Casimir inequalities for the spin-(1, ½) Heisenberg ladder with unequal legs

Each cell n ∈ ℤ has spins aₙ and bₙ of lengths 1 and ½ (ħ = 1), and

H = Σₙ [2 aₙ·aₙ₊₁ − 2 bₙ·bₙ₊₁ + aₙ·bₙ].

Bound the ground-state energy per cell, e, in exact rationals by adding angular momenta.

Bounds and percentage ranges are rounded outwards (lower ends down, upper ends up), but a fraction's decimal after ≈ is rounded to the nearest. The gap and percentages come from the printed bounds.

Averaged over n, let x = ⟨aₙ·aₙ₊₁⟩, y = ⟨bₙ·bₙ₊₁⟩ and z = ⟨aₙ·bₙ⟩, so that e = 2x − 2y + z. A block here is two groups of spins, with one coupling inside each and one between them. The pairs in a group of total length A add up to [A(A + 1) − Σs(s + 1)]/2, and groups of lengths A ≥ B have a scalar product in [−B(A + 1), AB]. A block's lowest level, averaged over its images under the lattice's symmetries, is a linear inequality on the means, and a linear program combines these.

Single bonds give x ≥ −2, y ≤ 1/4 and z ≥ −1, so e ≥ −4 − 1/2 − 1 = −11/2 = −5.5.

Blocks of three spins:
- a₂·(a₁ + a₃) ≥ −1×(2 + 1), so x ≥ −3/2 (the last optimum had −2).
Then e = 2x − 2y + z ≥ −3 − 1/2 − 1 = −9/2 = −4.5. An optimal point is x = −3/2, y = 1/4, z = −1.

Blocks of four spins:
- a₂·(a₁ + b₂ + a₃) ≥ −1×(5/2 + 1), so 2x + z ≥ −7/2 (was −4).
Then e = (2x + z) − 2y ≥ −7/2 − 1/2 = −4. An optimal point is x = −3/2, y = 1/4, z = −1/2. Such blocks of five or six gain nothing in x, y and z alone.

Bring in the uncoupled p = ⟨aₙ·bₙ₊₁ + bₙ·aₙ₊₁⟩/2 and q = ⟨aₙ·aₙ₊₂⟩, which must cancel in the end:
- With a₁ + b₂ + a₃ of length ½, 3/2 or 5/2, 5 a₂·(a₁ + b₂ + a₃) + 2 (a₁·b₂ + a₁·a₃ + b₂·a₃) is at least −5 − 4 = −9, −25/2 − 1 = −27/2 or −35/2 + 4 = −27/2, so 10x + 5z + 4p + 2q ≥ −27/2.
- With a₂ + b₂ of length ½ or 3/2, −3 b₁·(a₂ + b₂) + a₂·b₂ is at least −3/4 − 1 = −7/4 or −9/4 + 1/2 = −7/4, so −3y + z − 3p ≥ −7/4.
- a₁·a₃ ≤ 1×1, so q ≤ 1.
Then e = (8/19)x + (3/19)(10x + 5z + 4p + 2q) − (26/19)y + (4/19)(−3y + z − 3p) − (6/19)q ≥ −12/19 − 81/38 − 13/38 − 7/19 − 6/19 = −72/19 ≈ −3.7895. An optimal point is x = −3/2, y = 1/4, z = −11/38, p = 9/38, q = 1.

Bring in the uncoupled r = ⟨aₙ·bₙ₊₂ + bₙ·aₙ₊₂⟩/2 and t = ⟨bₙ·bₙ₊₂⟩, which must cancel in the end:
- With a₂ + b₂ + a₃ + b₃ of length 0, 1, 2 or 3, −4 b₁·(a₂ + b₂ + a₃ + b₃) + a₂·b₂ + a₂·a₃ + a₂·b₃ + b₂·a₃ + b₂·b₃ + a₃·b₃ is at least 0 − 11/4 = −11/4, −2 − 7/4 = −15/4, −4 + 1/4 = −15/4 or −6 + 13/4 = −11/4, so x − 3y + 2z − 2p − 4r − 4t ≥ −15/4.
- With b₁ + a₃ + b₃ of length 0, 1 or 2, −4 b₂·(b₁ + a₃ + b₃) + b₁·a₃ + b₁·b₃ + a₃·b₃ is at least 0 − 7/4 = −7/4, −2 − 3/4 = −11/4 or −4 + 5/4 = −11/4, so −8y + z − 4p + r + t ≥ −11/4.
Then e = (22/57)x + (2/57)(x − 3y + 2z − 2p − 4r − 4t) + (3/19)(10x + 5z + 4p + 2q) − (44/57)y + (8/57)(−8y + z − 4p + r + t) − (6/19)q ≥ −11/19 − 5/38 − 81/38 − 11/57 − 22/57 − 6/19 = −71/19 ≈ −3.7368. An optimal point is x = −3/2, y = 1/4, z = −9/38, p = 13/76, q = 1, r = −3/38, t = 1/4.

All two-group blocks of up to six among seven consecutive spins (ordered a₁, b₁, a₂, …), with 10 unknowns, give e ≥ −3.7311 from 8 inequalities, a separate certificate that is not printed. The uncoupled p, q, r and t were picked with hindsight, by trying subsets of the means in this program's certificate.

From above, take products of blocks in which two groups at full length are coupled to their least total spin. The projection theorem gives the moments, and a bond between blocks has their product. Periods of 1, 2, 3 and 4 cells were searched.
- Single spins, repeated every two cells: point a₁, b₁, b₂ up and a₂ down. Then x = −1, y = 1/4 and z = (1/2 − 1/2)/2 = 0, so e ≤ −5/2 = −2.5.
- Pairs: nothing lower was found.
- Up to five spins, repeated every four cells: couple a₂ + b₃ + a₄ (spin 5/2) with a₃ to total spin 3/2, pointing down, so that, for example, ⟨a₃·b₃⟩ = −7/10, ⟨a₂·a₃⟩ = −7/5, ⟨bᶻ₃⟩ = −21/50, ⟨aᶻ₂⟩ = −21/25 and ⟨aᶻ₃⟩ = 3/5; point a₁ up and b₁, b₂, b₄ down. Then x = (−2×21/25 − 2×7/5)/4 = −28/25, y = (2×1/4 + 2×21/100)/4 = 23/100 and z = (−1/2 + 2×21/50 − 7/10)/4 = −9/100, so e ≤ −279/100 = −2.79.

Numerically, weighted clusters of 10 spins certify e ≥ −3.465 (0.8 s for the best cluster tried), and a matrix-product state of bond dimension 32 certifies e ≤ −3.360 (1 s). The gap between the rational bounds −3.7311 (from all two-group blocks) and −279/100 is 0.941, about 28% of |e| ≈ 3.360. By the numerical bounds, the rational lower bound's own error is 28 to 40% of that gap.

The matrix-product state has x = −1.379, y = 0.227, z = −0.149, p = 0.084, q = 0.766, r = −0.079 and t = 0.245 (uncertified). Its excess over −71/19, which includes its own error, is the sum of each inequality's slack times its multiplier:

inequality | slack | multiplier | product
x ≥ −3/2 | 0.121 | 22/57 | 0.047
x − 3y + 2z − 2p − 4r − 4t ≥ −15/4 | 0.560 | 2/57 | 0.020
10x + 5z + 4p + 2q ≥ −27/2 | 0.833 | 3/19 | 0.132
y ≤ 1/4 | 0.023 | 44/57 | 0.018
−8y + z − 4p + r + t ≥ −11/4 | 0.615 | 8/57 | 0.086
q ≤ 1 | 0.234 | 6/19 | 0.074

These products, from the rounded means, add up to 0.377.

With coupling J on the z bonds, e = 2x − 2y + Jz. Leaving out the uncoupled pairs, the inequalities above give:

J | optimal x, y, z | e ≥
0 to 1 | −3/2, 1/4, −1/2 | −7/2 − (1/2)J
1 to 8 | −5/4, 1/4, −1 | −3 − J